Frustrating spins 1 and 5/2 on a triangle with a dangling site

Site 1 has spin s = 1; sites 2, 3, 4 have spin s = 5/2. H = Σ J Sᵢ·Sⱼ over 4 bonds:
J = 2 on 3–4
J = 1 on 1–2, 1–3
J = x on 2–3
As x rises from 0, bound the first point x* at which the ground state's total spin changes.

Bounds are rounded outwards (lower ones down, upper ones up), and the intercepts and slopes of the states' lines are rounded up.

Write H = A + xB. For x ≤ 0, Lieb–Mattis applies to the sublattices {1,4} and {2,3}, of spins 1 + 5/2 = 7/2 and 2×5/2 = 5, so S = 3/2. Let E be the lowest energy with S = 3/2, and F that of the other 8 sectors. Certified diagonalization (<0.1 s) gives, at x = 0:
S | multiplets | energy ≥ | slope ⟨B⟩ ≤
1/2 | 6 | −19.317 | −0.049
3/2 | 12 | −22.428 | 4.470
5/2 | 15 | −21.109 | 2.960
7/2 | 15 | −18.618 | 2.019
9/2 | 12 | −14.711 | 2.109
The 4 sectors left out have energy ≥ −9.271.

Split B into solvable pieces:
  S₂·S₃ ≥ −(5/2)×(5/2 + 1) = −8.75
So B ≥ −8.75. By Weyl, F ≥ −21.109 − 8.75x while E's state at x = 0 gives E ≤ −22.427 + 4.47x, so x* ≥ 1.318/13.22 ≥ 0.0996.

E and F are concave, so they lie above their chords and below their states' lines ⟨A⟩ + x⟨B⟩. The spin holds while one of E's lines is under F's chords, and has changed once one of F's lines is under E's chords.
x = 2: E ≥ −30.725 with line −16.29 − 7.216x, and F ≥ −30.564 (S = 5/2) with line −16.056 − 7.253x.
  −22.427 + 4.47x minus F's chord is −1.318 at 0 and 17.077 at 2, so x* ≥ 2×1.318/18.395 ≥ 0.14.
x = 1: E ≥ −24.013 with line −18.136 − 5.875x, and F ≥ −23.763 (S = 5/2) with line −17.681 − 6.08x.
  −22.427 + 4.47x minus F's chord is −1.318 at 0 and 5.806 at 1, so x* ≥ 1×1.318/7.124 ≥ 0.18.
x = 0.5: E ≥ −21.678 with line −20.375 − 2.603x, and F ≥ −21.203 (S = 5/2) with line −19.426 − 3.551x.
  −22.427 + 4.47x minus F's chord is −1.318 at 0 and 1.011 at 0.5, so x* ≥ 0.5×1.318/2.329 ≥ 0.28.
x = 0.2: E ≥ −21.686 with line −22.218 + 2.669x, and F ≥ −20.727 (S = 5/2) with line −20.856 + 0.647x.
  [0.2, 0.5] is safe: at worst, where two of E's lines meet at 1.843/5.272, −21.284 < −20.965.
  [0.5, 1] is safe: at worst, where two of E's lines meet at 2.239/3.272, −22.156 < −22.147.
  −18.136 − 5.875x minus F's chord is −0.248 at 1 and 0.678 at 2, so x* ≥ 1 + 1×0.248/0.926 ≥ 1.26.
x = 1.5: E ≥ −27.2125 with line −17.0304 − 6.788x, and F ≥ −27.0255 (S = 5/2) with line −16.731 − 6.8628x.
  [1, 1.5] is safe: at worst, where two of E's lines meet at 1.1056/0.913, −25.250 < −25.140.
  [1.5, 2] is safe: at worst, where two of E's lines meet at 0.7404/0.428, −28.773 < −28.653.

So S = 3/2 for every x up to 2, and x* is larger, if it exists. Classical spins start to cant near 0.200. Further diagonalization finds a ground state with S = 3/2 at x = 3, 5 and 10.